Choosing N-representability conditions beyond P, Q and G: 10 electrons in 9 orbitals of the molecule OC1BC1 with its O–C2 bond stretched to 2.40 Å

The molecule C₂H₅BO (SMILES OC1BC1, with its heavy atoms numbered from the left), with its O–C2 bond stretched from 1.41 to 2.40 Å. Bond lengths in Å: C2–C4 1.54; B–H7 1.16. We keep 10 electrons in 9 localized RHF/6-31G orbitals, and freeze the other 20. Filled in the mean field: 1 = sp(O), 2 = σ(C2–C4), 3 = σ(B–H7), 4 = p(O), 5 = σ(O–C2). Empty: 6 = σ*(O–C2), 7 = p(B), 8 = σ*(C2–C4), 9 = σ*(B–H7).

H = Σ h_pq E_pq + ½ Σ (pq|rs)(E_pq E_rs − δ_qr E_ps), where E_pq = a_p†a_q + b_p†b_q, and a and b annihilate up and down electrons. Our bounds are for this finite model, defined by these rounded integrals, with h_pq = h_qp, (pq|rs) = (qp|rs) = (rs|pq) and all others zero. Repulsion integrals under 12 were replaced by their mean field. All energies are in millihartree.
h11 = −4695, h22 = −3152, h33 = −2576, h44 = −4211, h55 = −3876, h66 = −3238, h77 = −2285, h88 = −2291, h99 = −1730, h12 = −4, h15 = −156, h16 = −79, h17 = 18, h23 = 34, h24 = 8, h25 = −28, h26 = 54, h27 = 5, h28 = −214, h29 = 18, h35 = −2, h39 = −63, h45 = 1, h48 = −41, h56 = −576, h57 = −194, h58 = 144, h67 = −118, h68 = 238, h69 = 51, h78 = 10, h79 = −18, h89 = −10
(11|11) = 870, (11|22) = 186, (11|33) = 127, (11|44) = 727, (11|55) = 551, (11|66) = 387, (11|77) = 150, (11|88) = 189, (11|99) = 129, (22|22) = 647, (22|33) = 228, (22|44) = 189, (22|55) = 273, (22|66) = 408, (22|77) = 303, (22|88) = 595, (22|99) = 245, (33|33) = 634, (33|44) = 132, (33|55) = 165, (33|66) = 197, (33|77) = 422, (33|88) = 223, (33|99) = 614, (44|44) = 766, (44|55) = 539, (44|66) = 378, (44|77) = 155, (44|88) = 191, (44|99) = 134, (55|55) = 530, (55|66) = 437, (55|77) = 200, (55|88) = 273, (55|99) = 169, (66|66) = 521, (66|77) = 252, (66|88) = 407, (66|99) = 206, (77|77) = 482, (77|88) = 295, (77|99) = 427, (88|88) = 593, (88|99) = 238, (99|99) = 642
(14|14) = 120, (15|15) = 70, (16|16) = 36, (26|26) = 22, (28|28) = 151, (37|37) = 43, (39|39) = 145, (45|45) = 29, (46|46) = 12, (56|56) = 158, (58|58) = 13, (68|68) = 27, (79|79) = 31
(11|15) = −13, (11|17) = −18, (11|28) = 25, (11|48) = 13, (11|56) = 206, (11|57) = 52, (11|58) = −45, (11|67) = 28, (11|68) = −36, (22|15) = 12, (22|16) = 14, (22|23) = −26, (22|27) = 29, (22|28) = 15, (22|29) = 29, (22|39) = 36, (22|56) = −106, (22|58) = 36, (22|67) = −15, (22|68) = 20, (33|23) = 20, (33|27) = −17, (33|29) = −23, (33|39) = −42, (33|56) = −32, (33|57) = −26, (33|67) = −12, (44|26) = −12, (44|28) = 25, (44|48) = 14, (44|56) = 194, (44|57) = 49, (44|58) = −42, (44|67) = 26, (44|68) = −35, (55|15) = 38, (55|16) = 25, (55|25) = 14, (55|26) = −15, (55|28) = 49, (55|39) = 17, (55|56) = 105, (55|57) = 42, (55|58) = −26, (55|67) = 13, (55|68) = −28, (66|15) = 24, (66|16) = 22, (66|23) = −12, (66|25) = 12, (66|27) = 16, (66|28) = 98, (66|29) = 14, (66|39) = 27, (66|56) = −43, (66|57) = 26, (66|78) = 12, (77|27) = −18, (77|39) = 77, (77|56) = −46, (77|57) = −30, (77|67) = −13, (77|68) = 12, (88|15) = 12, (88|16) = 14, (88|23) = −23, (88|27) = 27, (88|29) = 27, (88|39) = 35, (88|56) = −103, (88|58) = 35, (88|67) = −13, (88|68) = 20, (99|23) = 18, (99|27) = −17, (99|29) = −26, (99|39) = −62, (99|56) = −35, (99|57) = −26, (99|67) = −12
(14|45) = 16, (15|16) = 49, (25|26) = −12, (25|28) = 18, (25|68) = −12, (26|68) = 21, (28|56) = −37, (28|78) = 16, (28|89) = 15, (37|79) = 33, (45|46) = 18, (56|57) = 18, (56|58) = −27, (56|67) = 23, (56|68) = −20

How cheaply can we bound the energy E of the lowest singlet to within 0.2? The variational 2-RDM (two-electron reduced density matrix) lower bound, or bootstrap, is a semidefinite program. Its unknowns are the one- and two-body moments (expectation values), and it minimizes ⟨H⟩ under conditions that the true state meets. The moments that it finds, the minimizer, need not be those of any state. They can be taken real, and averaged over spin rotations. We start with the sum rules ⟨N⟩ = 10, ⟨E_pq N⟩ = 10⟨E_pq⟩ and ⟨S²⟩ = 0, and with ⟨O†O⟩ ≥ 0 for every O that removes two electrons (the P condition), adds two (Q) or moves one (G). At each step we try further conditions, going on to larger ones, up to a limit, if none gains much. We shortlist them by their results, and from that list keep the cheapest that meets the target, or else the cheapest that gains at least half as much as the best.

For orbital 1, say, α1 = a1†a1, β1 = b1†b1, α1′ = 1 − α1, n1 = E11, m1 = 2 − n1, S1 is its spin, and z1, s1 and d1 project on zero, single and double occupation. A configuration lists the number of electrons in each orbital. The upper bound comes from a trial state, here the lowest singlet eigenvector, at −21627.005. Its main configurations, with their weights rounded down, are 222220000 85.9%, 222202000 7.7%, 222211000 2.0%, 222201010 0.82%, 202220020 0.68%, 222201100 0.60%. Numbers are computed in floating point unless they are called proved. Proved bounds are rounded outwards. Unproved energies and gains can be off by 1 in their last digit, as we round them so that they add up. Working uses the printed numbers, an expectation value given without working uses the unrounded moments, and a 0 may be a small number rounded.

Step 1. P, Q and G give −21631.082, which leaves a gap of 4.077. We show a few of the moments, rounded, in units of 10⁻⁴. We mostly pick ones that differ a lot from the trial state's, or that a test below depends on.
moment | meaning | trial state | minimizer
m2m3 | holes in σ(C2–C4) times holes in σ(B–H7) | 3 | 265
m2m5 | holes in σ(C2–C4) times holes in σ(O–C2) | 63 | 234
m2n6 | holes in σ(C2–C4) times electrons in σ*(O–C2) | 70 | 228
m2n8 | holes in σ(C2–C4) times electrons in σ*(C2–C4) | 338 | 391
m3n8 | holes in σ(B–H7) times electrons in σ*(C2–C4) | 5 | 244
S2·S6 | spin correlation of σ(C2–C4) and σ*(O–C2) | 4 | 11
E92 | an electron from σ(C2–C4) to σ*(B–H7) | −65 | −73
Against the trial state, the minimizer changes the terms of H that move no electrons by +8.40. Among the others, it saves most on moving an electron from σ(C2–C4) to σ*(B–H7) (−1.39), then a pair from σ(O–C2) to σ*(O–C2) (−1.29), then a pair from σ(C2–C4) to σ*(C2–C4) (−1.20).
With K = n6 + n7 + n8 + n9 electrons excited, ⟨K(K − 1)⟩/⟨K⟩ would be 1 for double excitations alone. It is 0.96 in the trial state and 1.33 in the minimizer, whose excitations come in larger bunches.

Erdahl's T1 condition is ⟨O†O + OO†⟩ ≥ 0 for any sum O of products of three annihilators. The three-body terms cancel. T2 is like T1, but for products of a creator followed by two annihilators. The negative eigenvalues of the whole T1 matrix, over spin orbitals, add up to −1760 in those units, with most weight on products of the orbitals 268 (16%), 359 (10%), 229 (5%) and 259 (5%). Those of T2 add up to −9507, led by 5†28 (4%), 8†29 (3%), 2†38 (3%) and 2†25 (2%).

To find the numbered tests, we scan thousands of simple inequalities at the minimizer, and pick a few that it breaks, favouring short ones with a large estimated gain.

(1) This tests the amplitude for moving an electron from σ*(O–C2) to σ*(C2–C4) with the T2 operators u = a5†a2a8, v = a5†a2a6 and w = b2†b5a8, writing (u,v) for ⟨u†v + vu†⟩.
(u,u) = ⟨α2α5′α8 + α2′α5α8′⟩ = ⟨½ m2 − ¼ m2m5 − ¼ m2n8 + ¼ m5n8 − ⅓ S2·S5 + ⅓ S2·S8 − ⅓ S5·S8⟩ = ½(215) − ¼(234) − ¼(391) + ¼(317) − ⅓(−11) + ⅓(−17) − ⅓(−2) ≈ 29.2
(v,v) = ⟨α2α5′α6 + α2′α5α6′⟩ = ⟨½ m2 − ¼ m2m5 − ¼ m2n6 + ¼ m5n6 − ⅓ S2·S5 + ⅓ S2·S6 − ⅓ S5·S6⟩ = ½(215) − ¼(234) − ¼(228) + ¼(3938) − ⅓(−11) + ⅓(11) − ⅓(−174) ≈ 1042
(w,w) = ⟨β2′β5α8 + β2β5′α8′⟩ = ⟨½ m5 − ¼ m2m5 + ¼ m2n8 − ¼ m5n8 − ⅓ S2·S5 + ⅓ S2·S8 − ⅓ S5·S8⟩ = ½(2300) − ¼(234) + ¼(391) − ¼(317) − ⅓(−11) + ⅓(−17) − ⅓(−2) ≈ 1109
(u,v) = ⟨−a8†a6α2′ + a8†a6α5′⟩ = ⟨−⅙ E86m2 + ⅙ E86m5 − ⅙ E82E26 + ⅙ E85E56⟩ = −⅙(−46) + ⅙(−929) − ⅙(−19) + ⅙(−546) = −235
(u,w) = ⟨a5†b5†b2a2⟩ = ⟨½ E52²⟩ = ½(182) = 91
(v,w) = 0
For O = 13u + 3v − w, (O,O) = 169(29.2) + 9(1042) + 1109 + 78(−235) − 26(91) − 6(0) ≈ −5274, which is impossible. The trial state gives 1558.

(2) An odd number of electrons in σ(C2–C4), σ*(O–C2) and σ*(C2–C4) leaves a net spin. With Y = m2 − n6 − n8 + 1 and T = S2 + S6 + S8, Y + 2Tz is odd, so its square is at least 1, and averaging over rotations gives 3Y² + 4T² ≥ 3.
⟨Y²⟩ = ⟨1 + 3 m2 − n6 − n8 + 2 z2 + 2 d6 + 2 d8 − 2 m2n6 − 2 m2n8 + 2 n6n8⟩ = 10000 + 3(215) − 2159 − 322 + 2(94) + 2(858) + 2(89) − 2(228) − 2(391) + 2(197) = 9402
⟨T²⟩ = ⟨¾ s2 + ¾ s6 + ¾ s8 + 2 S2·S6 + 2 S2·S8 + 2 S6·S8⟩ = ¾(27) + ¾(442) + ¾(144) + 2(11) + 2(−17) + 2(−87) ≈ 274
⟨3Y² + 4T² − 3⟩ = 3(9402) + 4(274) − 30000 = −698, which is impossible. The trial state gives 5.2.

(3) The spin of σ*(O–C2) can couple to σ(C2–C4) only while that holds one electron, and S2·S6 is −¾ in a singlet and ¼ in a triplet. So S2·S6 ≤ ¼ s2.
⟨¼ s2 − S2·S6⟩ = ¼(27) − 11 = −4.25, which is impossible. The trial state gives 3.2.

Braces limit O to some orbitals. Three sets in braces give the orbitals for each of O's three factors. Doublet or quartet limits O to that spin. We can ask that a few orbitals have a positive reduced density matrix, with only the electron numbers and spins that the other orbitals can complete. Its higher moments are new unknowns, shared with any other condition on those orbitals. Three-positivity is ⟨O†O⟩ ≥ 0 for every O with terms of degree one and three, with the three-body moments as new unknowns. The stability condition is ⟨[O†, [H, O]]⟩ ≥ 0 for every combination O of the E_pq, which keeps N and S and so can't lower the energy.
A condition's cost is its number of Lagrange multipliers: one for an equation or inequality, and r(r + 1)/2 for each spin block with r rows, which makes 10044 for P, Q and G. Its least eigenvalue is that of its matrix at the current minimizer, in the moments' units, with a row for each distinct product of operators. Its gain is the rise in the bound when we add it and solve again. A density matrix has a row for each allowed state. Higher moments are chosen to make the least eigenvalue as large as possible, even where kept conditions share them.
To search for good orbitals for a type of condition, we estimate the gains of many choices, solve with up to three of the most promising, and list the best. Other candidates may just take the orbitals of a numbered test. In all we solve with 16 conditions, and list 12.
condition | cost | least eigenvalue | gain
(2) alone | 1 | – | 0.332
density matrix of {2,6} | 15 | −2.3 | 0.021
(3) for every choice of orbitals | 72 | – | 0.025
density matrix of {2,6,8} | 105 | −2.4 | 0.873
T2 on {2,5}†{2,5}{6,8} | 172 | −35 | 0.403
quartet T2 on {2,5,9}†{2,6,8,9}{5,6,8,9} | 465 | −44 | 0.942
T1 on {2,5,6,7,8} | 875 | −40 | 1.118
density matrix of {2,5,6,8} | 945 | −0.82 | 1.433
three-positivity on {2,6,9} | 1094 | −31 | 0.439
T1 on {5,6,8}{2,5,7,9}{2,5,6,8,9} | 1843 | −43 | 1.646
T2 on {2,5,7,8,9}†{2,8}{5,6,8} | 1865 | −46 | 1.462
stability condition | 3321 | – | 0.000
Nothing comes from the stability condition, since P, Q and G are the same in any orbitals, so that no rotation of the minimizer can lower its energy. We keep the density matrix of {2,6,8}, and the gap falls to 3.204.

Step 2.
moment | meaning | trial state | minimizer
m2m3 | holes in σ(C2–C4) times holes in σ(B–H7) | 3 | 237
m3n7 | holes in σ(B–H7) times electrons in p(B) | 57 | 103
m3n8 | holes in σ(B–H7) times electrons in σ*(C2–C4) | 5 | 209
E65 | an electron from σ(O–C2) to σ*(O–C2) | −1257 | −1254
E92m5 | an electron from σ(C2–C4) to σ*(B–H7), times holes in σ(O–C2) | −76 | −521
⟨K(K − 1)⟩/⟨K⟩ is 1.28, against 0.96 in the trial state.

The negative eigenvalues of T1 add up to −1345, led by 258 (13%), 268 (6%), 369 (6%) and 259 (5%). Those of T2 add up to −7338, led by 8†29 (3%), 2†38 (3%), 6†28 (2%) and 2†25 (2%).

T2′ extends T2 by letting each of its two squares add its own single annihilators, on any of the same orbitals, to O.
(4) This tests the amplitude for moving an electron from σ(C2–C4) to σ*(B–H7) with the T2′ operators u = a2†a3a9, v = b2†a3b9 and w = β5′a3.
(u,u) = ⟨α2′α3α9 + α2α3′α9′⟩ = ⟨½ m3 − ¼ m2m3 + ¼ m2n9 − ¼ m3n9 − ⅓ S2·S3 − ⅓ S2·S9 + ⅓ S3·S9⟩ = ½(172) − ¼(237) + ¼(198) − ¼(276) − ⅓(−1) − ⅓(0) + ⅓(0) ≈ 7.6
(v,v) = ⟨β2′α3β9 + β2α3′β9′⟩ = ⟨½ m3 − ¼ m2m3 + ¼ m2n9 − ¼ m3n9 + ⅓ S2·S3 − ⅓ S2·S9 − ⅓ S3·S9⟩ = ½(172) − ¼(237) + ¼(198) − ¼(276) + ⅓(−1) − ⅓(0) − ⅓(0) ≈ 6.9
(w,w) = ⟨α3β5′ + α3′β5′⟩ = ⟨½ m5⟩ = ½(2299) = 1149.5
(u,v) = ⟨a2†b9†b2a9⟩ = ⟨−⅔ S2·S9⟩ = −⅔(0) = 0
(u,w) = ⟨−a9†a2β5′⟩ = ⟨−⅓ E92m5 + ⅙ E95E52⟩ = −⅓(−521) + ⅙(−272) ≈ 128
(v,w) = ⟨−b9†b2β5′⟩ = ⟨−⅙ E92m5 − ⅙ E95E52⟩ = −⅙(−521) − ⅙(−272) ≈ 132
For O = 5u + 5v − w, (O,O) = 25(7.6) + 25(6.9) + 1149.5 + 50(0) − 10(128) − 10(132) = −1088, which is impossible. The trial state gives 1452.

(5) X = n7 + n9 − m3, the electrons in σ(B–H7), p(B) and σ*(B–H7) less 2, takes integer values, so X² ≥ X.
⟨X⟩ = ⟨n7 + n9 − m3⟩ = 121
⟨X²⟩ = ⟨m3 + n7 + n9 + 2 z3 + 2 d7 + 2 d9 − 2 m3n7 − 2 m3n9 + 2 n7n9⟩ = 103
⟨½X(X − 1)⟩ = ½(103) − ½(121) = −9, which is impossible. The trial state gives 1.2.

We solve with 12 conditions, and list 7.
condition | cost | least eigenvalue | gain
density matrix of {3,7,9} | 105 | −0.53 | 0.228
T2′ on {2,5}†{3}{5,9} | 146 | −26 | 0.114
T1 on {2,3,7,9} | 220 | −6.9 | 0.246
T2 on {2,6,9} | 423 | −26 | 0.281
T1 on {2,6,8}{2,5,6,8}{2,5,7,9} | 1312 | −43 | 0.896
quartet T2 on {2,3,6,7,8,9}†{2,6,8,9}{5,6,8,9} | 1830 | −44 | 1.072
T2 on {2,7,9}†{2,7,9}{5,6,8} | 1863 | −40 | 0.657
We keep T1 on {2,6,8}{2,5,6,8}{2,5,7,9}, and the gap falls to 2.308.

Step 3.
moment | meaning | trial state | minimizer
m2m3 | holes in σ(C2–C4) times holes in σ(B–H7) | 3 | 157
m3n7 | holes in σ(B–H7) times electrons in p(B) | 57 | 94
m3n8 | holes in σ(B–H7) times electrons in σ*(C2–C4) | 5 | 143
m3n9 | holes in σ(B–H7) times electrons in σ*(B–H7) | 252 | 272
E65 | an electron from σ(O–C2) to σ*(O–C2) | −1257 | −1249
⟨K(K − 1)⟩/⟨K⟩ is 1.20, against 0.96 in the trial state.

The negative eigenvalues of T1 add up to −796, led by 268 (10%), 359 (8%), 258 (7%) and 369 (6%). Those of T2 add up to −3959, led by 5†28 (3%), 6†56 (3%), 6†28 (3%) and 2†25 (3%).

(6) X = m4 + n7 + n9 − m3 takes integer values, so X² ≥ X.
⟨X⟩ = ⟨m4 + n7 + n9 − m3⟩ = 135
⟨X²⟩ = ⟨m3 + m4 + n7 + n9 + 2 z3 + 2 z4 + 2 d7 + 2 d9 − 2 m3m4 − 2 m3n7 − 2 m3n9 + 2 m4n7 + 2 m4n9 + 2 n7n9⟩ = 121
⟨½X(X − 1)⟩ = ½(121) − ½(135) = −7, which is impossible. The trial state gives 1.8. Mixing in 7/8.8 ≈ 80% of the trial state would repair it, so alone it can close at most that much of the gap.

(7) An odd number of electrons in σ(B–H7), p(O), p(B) and σ*(B–H7) leaves a net spin. With Y = m3 − m4 − n7 − n9 + 1 and T = S3 + S4 + S7 + S9, Y + 2Tz is odd, so 3Y² + 4T² ≥ 3.
⟨Y²⟩ = ⟨1 + 3 m3 − m4 − n7 − n9 + 2 z3 + 2 z4 + 2 d7 + 2 d9 − 2 m3m4 − 2 m3n7 − 2 m3n9 + 2 m4n7 + 2 m4n9 + 2 n7n9⟩ = 10000 + 3(167) − 16 − 144 − 143 + 2(83) + 2(2) + 2(22) + 2(66) − 2(17) − 2(94) − 2(272) + 2(3) + 2(10) + 2(24) = 9852
⟨T²⟩ = ⟨¾ s3 + ¾ s4 + ¾ s7 + ¾ s9 + 2 S3·S4 + 2 S3·S7 + 2 S3·S9 + 2 S4·S7 + 2 S4·S9 + 2 S7·S9⟩ = ¾(1) + ¾(12) + ¾(101) + ¾(11) + 2(0) + 2(1) + 2(0) + 2(−1) + 2(−3) + 2(−3) ≈ 82
⟨3Y² + 4T² − 3⟩ = 3(9852) + 4(82) − 30000 = −116, which is impossible. The trial state gives 2.9.

A triangle inequality says that the probabilities of an occupation pattern on three spin orbitals and of its opposite have a nonnegative sum.
We solve with 20 conditions, and list 12. From a long list like this one we also drop some at random, but never the best of all.
condition | cost | least eigenvalue | gain
(6) alone | 1 | – | 0.020
T2 on {2,3,9} | 423 | −21 | 0.060
density matrix of {3,4,7,9} | 945 | −0.19 | 0.248
density matrix of {2,3,7,9} | 945 | −0.68 | 0.754
three-positivity on {3,7,9} | 1094 | −5.4 | 0.200
T2 on {2,3,9}†{2,3}{6,7,8,9} | 1476 | −23 | 0.177
T1 on {3,8}{2,6,9}{2,3,5,7,8,9} | 1609 | −15 | 0.210
all triangle inequalities | 1632 | −2.9 | 0.044
quartet T2 on {2,3,6,7,8,9}†{2,6,8,9}{5,6,8,9} | 1830 | −20 | 0.364
T2 on {2,3,6,9} | 2380 | −24 | 0.277
T1 on {2,3,6,7,8,9} | 2695 | −15 | 0.427
T2′ on {2,3,5,6}†{2,3}{5,6,8,9} | 3454 | −21 | 0.157
We keep the density matrix of {2,3,7,9}, and the gap falls to 1.554.

Step 4.
moment | meaning | trial state | minimizer
z3 | σ(B–H7) empty | 77 | 80
m3m5 | holes in σ(B–H7) times holes in σ(O–C2) | 33 | 114
m3n6 | holes in σ(B–H7) times electrons in σ*(O–C2) | 32 | 119
E32m5 | an electron from σ(C2–C4) to σ(B–H7), times holes in σ(O–C2) | −1 | 75
E82E65 | electrons from σ(C2–C4) to σ*(C2–C4) and from σ(O–C2) to σ*(O–C2) | 747 | 853
Against the trial state, the minimizer changes the terms of H that move no electrons by +4.81. Among the others, it saves most on moving two electrons from σ(C2–C4) and σ(O–C2) to σ*(O–C2) and σ*(C2–C4) (−0.79), then an electron from σ(O–C2) to σ*(O–C2) (−0.77), then a pair from σ(O–C2) to σ*(O–C2) (−0.56).

The negative eigenvalues of T1 add up to −519, led by 268 (13%), 258 (8%), 369 (6%) and 359 (5%). Those of T2 add up to −2595, led by 5†28 (4%), 6†56 (3%), 6†28 (3%) and 2†25 (3%).

(8) This tests the amplitude for moving an electron from σ(C2–C4) to σ(B–H7) with the T2 operators u = b3†a3a5, v = b2†a2a5, w = b2†a3a5 and x = b3†a2a5.
(u,u) = ⟨α3β3′α5 + α3′β3α5′⟩ = ⟨½ m3 − z3 + ⅔ S3·S5⟩ = 2
(v,v) = ⟨α2β2′α5 + α2′β2α5′⟩ = ⟨½ m2 − z2 + ⅔ S2·S5⟩ = 13
(w,w) = ⟨β2′α3α5 + β2α3′α5′⟩ = ⟨½ m2 − ¼ m2m3 − ¼ m2m5 + ¼ m3m5 + ⅓ S2·S3 + ⅓ S2·S5 + ⅓ S3·S5⟩ = 97
(x,x) = ⟨α2β3′α5 + α2′β3α5′⟩ = ⟨½ m3 − ¼ m2m3 + ¼ m2m5 − ¼ m3m5 + ⅓ S2·S3 + ⅓ S2·S5 + ⅓ S3·S5⟩ = 78
(u,v) = ⟨−a2†b3†b2a3⟩ = ⟨⅔ S2·S3⟩ = 0
(u,w) = ⟨−b3†b2 + b3†b2α3′ + b3†b2α5′⟩ = ⟨−½ E32 + ½ m3E32 + ⅓ E32m5 − ⅙ E35E52⟩ = 21
(u,x) = ⟨a3†a2β3′ − a3†a2α5′⟩ = ⟨½ m3E32 − ⅙ E32m5 − ⅙ E35E52⟩ = −21
(v,w) = ⟨a3†a2β2′ − a3†a2α5′⟩ = ⟨½ E32m2 − ⅙ E32m5 − ⅙ E35E52⟩ = −21
(v,x) = ⟨−b3†b2 + b3†b2α2′ + b3†b2α5′⟩ = ⟨−½ E32 + ½ E32m2 + ⅓ E32m5 − ⅙ E35E52⟩ = 21
(w,x) = ⟨−a3†b3†b2a2⟩ = ⟨−½ E32²⟩ = 0
For O = 4u − 2v − w + x, (O,O) = 16(2) + 4(13) + 97 + 78 − 16(0) − 8(21) + 8(−21) + 4(−21) − 4(21) − 2(0) = −245, which is impossible. The trial state gives 197. So alone it can close at most 245/442 ≈ 55% of the gap.

We solve with 14 conditions, and list 10.
condition | cost | least eigenvalue | gain
(8) alone | 1 | – | 0.020
(8) for every choice of orbitals | 504 | – | 0.020
three-positivity on {2,3,6} | 1094 | −6.5 | 0.065
all triangle inequalities | 1632 | 0.17 | 0.000
T2 on {2,5,6,8} | 2380 | −4.8 | 0.099
T1 on {2,5,6,7}{3,5,6,8}{2,5,6,7,8,9} | 4656 | −13 | 0.293
three-positivity on {2,3,5,6} | 5732 | −7.9 | 0.072
T1 on {1,2,3,5,6,7,8} | 6958 | −23 | 0.288
quartet T2 on {2,5,6,7,8}†{1,2,5,7,8}{2,3,5,6,7,8,9} | 7875 | −14 | 0.421
T2′ on {2,5,6,7,8} | 10455 | −19 | 0.436
We keep T1 on {2,5,6,7}{3,5,6,8}{2,5,6,7,8,9}, and the gap falls to 1.261.

Step 5.
moment | meaning | trial state | minimizer
m4 | holes in p(O) | 1 | 14
n7 | electrons in p(B) | 106 | 124
m4n8 | holes in p(O) times electrons in σ*(C2–C4) | 0 | 25
E65 | an electron from σ(O–C2) to σ*(O–C2) | −1257 | −1260
E82E65 | electrons from σ(C2–C4) to σ*(C2–C4) and from σ(O–C2) to σ*(O–C2) | 747 | 828

The negative eigenvalues of T1 add up to −156, led by 248 (8%), 256 (6%), 488 (6%) and 268 (6%). Those of T2 add up to −1262, led by 6†56 (4%), 5†28 (4%), 6†28 (4%) and 5†56 (4%).

We solve with 11 conditions, and list 8.
condition | cost | least eigenvalue | gain
density matrix of {2,5,6,8} | 945 | −0.11 | 0.241
all triangle inequalities | 1632 | −0.08 | 0.000
three-positivity on {2,5,6,8} | 5732 | −3.1 | 0.207
T1 on {2,5,6,7}{5,6,7,8}{1,2,3,4,5,6,8,9} | 10053 | −5.9 | 0.140
T2 on {2,5,6,7,8}†{2,6,8}{1,2,4,5,6} | 10345 | −6.5 | 0.182
T1 on {1,2,4,5,6,7,8,9} | 15792 | −6.4 | 0.206
T1 on {2,3,6,7,8,9}{1,2,3,4,6,7,8}{2,3,5,6,7,8,9} | 23304 | −5.8 | 0.175
T2′ on {2,5,6,7,8}†{2,5,6,8}{1,2,4,5,6,7} | 26040 | −22 | 0.498
We keep T2′ on {2,5,6,7,8}†{2,5,6,8}{1,2,4,5,6,7}, and the gap falls to 0.763.

Step 6.
moment | meaning | trial state | minimizer
m4 | holes in p(O) | 1 | 14
n6 | electrons in σ*(O–C2) | 2057 | 2086
n7 | electrons in p(B) | 106 | 119
E65 | an electron from σ(O–C2) to σ*(O–C2) | −1257 | −1258
E86 | an electron from σ*(O–C2) to σ*(C2–C4) | −483 | −493

The negative eigenvalues of T1 add up to −54, led by 349 (22%), 566 (7%), 268 (5%) and 258 (5%). Those of T2 add up to −499, led by 6†56 (4%), 5†56 (4%), 9†59 (3%) and 9†69 (3%).

We solve with 10 conditions, and list 9.
condition | cost | least eigenvalue | gain
density matrix of {3,5,6,9} | 945 | −0.08 | 0.027
density matrix of {2,5,6,8} | 945 | −0.02 | 0.030
all triangle inequalities | 1632 | −0.48 | 0.000
stability condition | 3321 | – | 0.000
T1 on {1,3,4,5,6,7,8,9} | 15792 | −1.9 | 0.041
three-positivity on {2,3,5,6,9} | 21330 | −5.1 | 0.136
T1 on {1,3,6,8,9}{2,5,6,7,9}{1,2,3,4,5,7,8,9} | 22627 | −1.9 | 0.080
all of T1 | 32490 | −2.7 | 0.117
T2 on {2,3,6,7,8,9}†{3,4,5,6,9}{2,3,6,7,8,9} | 57411 | −7.9 | 0.084
The last addition has cut the gain of the density matrix of {2,5,6,8} from 0.241 to 0.030. We keep three-positivity on {2,3,5,6,9}, and the gap falls to 0.627.

Step 7.
moment | meaning | trial state | minimizer
m4 | holes in p(O) | 1 | 14
n6 | electrons in σ*(O–C2) | 2057 | 2082
n7 | electrons in p(B) | 106 | 118
E65 | an electron from σ(O–C2) to σ*(O–C2) | −1257 | −1256
E86 | an electron from σ*(O–C2) to σ*(C2–C4) | −483 | −492
Against the trial state, the minimizer changes the terms of H that move no electrons by +2.46. Among the others, it saves most on moving an electron from σ(O–C2) to σ*(O–C2) (−0.54), then an electron from σ*(O–C2) to σ*(C2–C4) (−0.25), then an electron from σ*(O–C2) to p(B) (−0.23).

The negative eigenvalues of T1 add up to −40, led by 349 (19%), 566 (9%), 568 (8%) and 268 (6%). Those of T2 add up to −334, led by 6†56 (4%), 5†56 (3%), 9†69 (2%) and 9†59 (2%).

condition | cost | least eigenvalue | gain
all triangle inequalities | 1632 | 0.25 | 0.000
T2 on {1,5,6,7,8} | 9150 | −0.37 | 0.007
three-positivity on {2,5,6,8,9} | 21330 | −2.3 | 0.092
all of T1 | 32490 | −2.6 | 0.073
quartet T2 | 52650 | −3.1 | 0.077
We keep three-positivity on {2,5,6,8,9}, and the gap falls to 0.535.

We stop here, as the program now has too many unknowns.

These seven additions cost 75718, and fall short of the target. Leaving out each addition in turn would lose 0.000, 0.000, 0.136, 0.038, 0.342, 0.132 and 0.092. For comparison, P, Q and G would leave 1.362 with all of T1 at a cost of 32490, or 0.075 with all of T2′ at a cost of 332028.

For the conditions that we kept, the Lagrange multipliers write H as a constant plus terms with nonnegative expectation values (a sum-of-squares certificate, too long to print). Rounding them and the trial state, checking in exact arithmetic and rounding the result outwards proves −21627.540 ≤ E ≤ −21627.004.
Evaluating the certificate in the trial state shows where the remaining gap is, rounded so as to add up: 0.029 in P, 0.078 in Q, 0.125 in G, 0.024 in the density matrix of {2,3,7,9}, 0.042 in T1 on {2,5,6,7}{3,5,6,8}{2,5,6,7,8,9}, 0.152 in T2′ on {2,5,6,7,8}†{2,5,6,8}{1,2,4,5,6,7}, 0.041 in three-positivity on {2,3,5,6,9} and 0.044 in three-positivity on {2,5,6,8,9}. The other conditions have under 0.001 each.